Ground-state bootstrap of an anharmonic well in a magnetic field

A spinless particle of unit mass and charge moves in ℝ², with ħ = 1, in a uniform field B = 2 across the plane. H = ½(p − A)² + V, with A = ½B(−y, x) and
  V = 0.25(x² − 1)² + y² + 2x²y².
Bound the ground energy E₀ on both sides.

Bounds, including those on trial energies, are rounded outwards (lower ones down, upper ones up). Widths, growth factors and percentages come from the printed numbers, and keep two significant digits.

Expanded,
  H = 0.5p_x² + 0.5p_y² − xp_y + yp_x + 0.25x⁴ + 2x²y² + 1.5y² + 0.25.
Means are averaged over the symmetries (x, y) → (−x, −y); y → −y with complex conjugation. The equations of motion are
  i[H, x] = p_x + y
  i[H, y] = p_y − x
  i[H, p_x] = p_y − x³ − 4xy²
  i[H, p_y] = −p_x − 4x²y − 3y
and stationarity gives
  O = xy: ⟨xp_y⟩ + ⟨yp_x⟩ − ⟨x²⟩ + ⟨y²⟩ = 0
  O = xp_x: ⟨p_x²⟩ + ⟨xp_y⟩ + ⟨yp_x⟩ − ⟨x⁴⟩ − 4⟨x²y²⟩ = 0
  O = yp_y: ⟨p_y²⟩ − ⟨xp_y⟩ − ⟨yp_x⟩ − 4⟨x²y²⟩ − 3⟨y²⟩ = 0
No operator lowers the ground energy, so ⟨O†[H, O]⟩ ≥ 0:
  O = x − iy: −⟨xp_y⟩ + ⟨yp_x⟩ + ⟨x²⟩ + ⟨y²⟩ + 1 ≥ 0
  O = p_x + ip_y: −⟨p_x²⟩ − ⟨p_y²⟩ + ⟨x³p_y⟩ − 4⟨x²yp_x⟩ + 4⟨xy²p_y⟩ − 3⟨yp_x⟩ + 3.5⟨x²⟩ + 2⟨y²⟩ + 1.5 ≥ 0
  O = p_x − ip_y: ⟨p_x²⟩ + ⟨p_y²⟩ − ⟨x³p_y⟩ + 4⟨x²yp_x⟩ − 4⟨xy²p_y⟩ + 3⟨yp_x⟩ + 3.5⟨x²⟩ + 2⟨y²⟩ + 1.5 ≥ 0
  O = p_x − ix: −⟨p_x²⟩ + ⟨xp_y⟩ − ⟨yp_x⟩ − ⟨x⁴⟩ − 4⟨x²y²⟩ + 1.5⟨x²⟩ + 2⟨y²⟩ + 0.5 ≥ 0
  O = p_y − iy: −⟨p_y²⟩ + ⟨xp_y⟩ − ⟨yp_x⟩ − 4⟨x²y²⟩ + 2⟨x²⟩ − 3⟨y²⟩ + 2 ≥ 0
Products of x and p are Weyl-ordered.

The lowest Landau level and V ≥ 0 give E₀ ≥ 1. With mixed moments, H equals 1.23 + 2x²y² + Σ v†Gv, where the positive pivots of G's Gaussian elimination show that it is a sum of squares:
  v = (x², 1), G = [0.25, −0.2735; −0.2735, 0.333], pivots ≈ 0.25, 0.034
    v†Gv = 0.25x⁴ − 0.547x² + 0.333
  v = (p_y, ip_x, iy, x), G = [0.5, −0.379, −0.837, −0.5; −0.379, 0.5, 0.5, 0.476; −0.837, 0.5, 1.5, 0.776; −0.5, 0.476, 0.776, 0.547], pivots ≈ 0.50, 0.21, 0.014, 0.0028
    v†Gv = 0.5p_x² + 0.5p_y² − xp_y + yp_x + 0.547x² + 1.5y² − 1.313
So E₀ ≥ 1.23.

By themselves, squares O†O with O above weight 2 add nothing, since their leading terms can't cancel. They count in the rows that impose both ⟨O†O⟩ ≥ 0 and ⟨O†[H, O]⟩ ≥ 0. The weights are 1 for x and y and 2 for each momentum. The table has the least and greatest ⟨H⟩ that the constraints allow, for all O up to a weight, from exactly checked semidefinite duals. The width between them is relative to E₀ − min V ≈ 1.71.

constraints | free moments | lower | upper | width | seconds
squares only | 9 | 1.27 | none | — | 0.07
both, weight 2 | 7 | 1.27 | 2.50 | 0.72 | 0.1
both, weight 3 | 15 | 1.7063 | 1.763 | 0.033 | 0.2
both, weight 4 | 24 | 1.710144 | 1.71114 | 5.8×10⁻⁴ | 0.4
both, weight 5 | 39 | 1.71017729 | 1.7101817 | 2.6×10⁻⁶ | 1
both, weight 6 | 55 | 1.71017749 | 1.71017753 | 2.3×10⁻⁸ | 5

A trial state with 46 oscillator states a mode gives E₀ ≤ 1.71017750. With constraints left out at weight 4, each bound's distance from the opposite end of the best interval, [1.71017749, 1.71017750], grows by the factor in brackets:

restriction | lower | upper
momenta appear in no product | 1.690 (×600) | 2.22 (×530)
no product of two momenta | 1.70979 (×12) | 1.7119 (×1.8)
no O above weight 2 mixes variables | 1.687 (×690) | 1.83 (×120)
⟨O†[H, O]⟩ ≥ 0 only to weight 3, stationarity kept | 1.7063 (×120) | 1.763 (×55)
⟨O†O⟩ only to weight 3 | 1.7082 (×59) | 1.726 (×16)

With ⟨H⟩ at most the trial state's energy, the constraints bound other means, beside uncertified values.

mean of | certified at weight 4 | an optimum with squares only
L = xp_y − yp_x | [0.06922, 0.06949] | 0.56
x² + y² | [0.64921, 0.64961] | 1.32
x² − y² | [0.20509, 0.20544] | 0.86
(x² + y²)² | [0.82134, 0.82184] | not fixed

The trial states (x + iy)ᵐ exp(−(x² + y²)/4v) have energies
  m = 0: 0.25/v + 0.25 + 1.5v + 2.75v² ≤ 1.779 at v = 0.29
  m = 1: 0.5/v − 0.75 + 3v + 8.25v² ≤ 2.511 at v = 0.26
At B = 0, weight 4 and a trial state put the ground energy in [1.397000, 1.397053], so the diamagnetic shift is in [0.3131244, 0.3131775]. Keeping the zero-field state adds B²⟨x² + y²⟩/8 ≈ 0.3711, which is 18% above the shift's upper bound. In other fields, at weight 4:

B | E₀ | ⟨xp_y − yp_x⟩
1 | [1.4800, 1.4815] | [0.0316, 0.0330]
3 | [2.04504, 2.04563] | [0.1147, 0.1167]
4 | [2.44444, 2.44476] | [0.1760, 0.1777]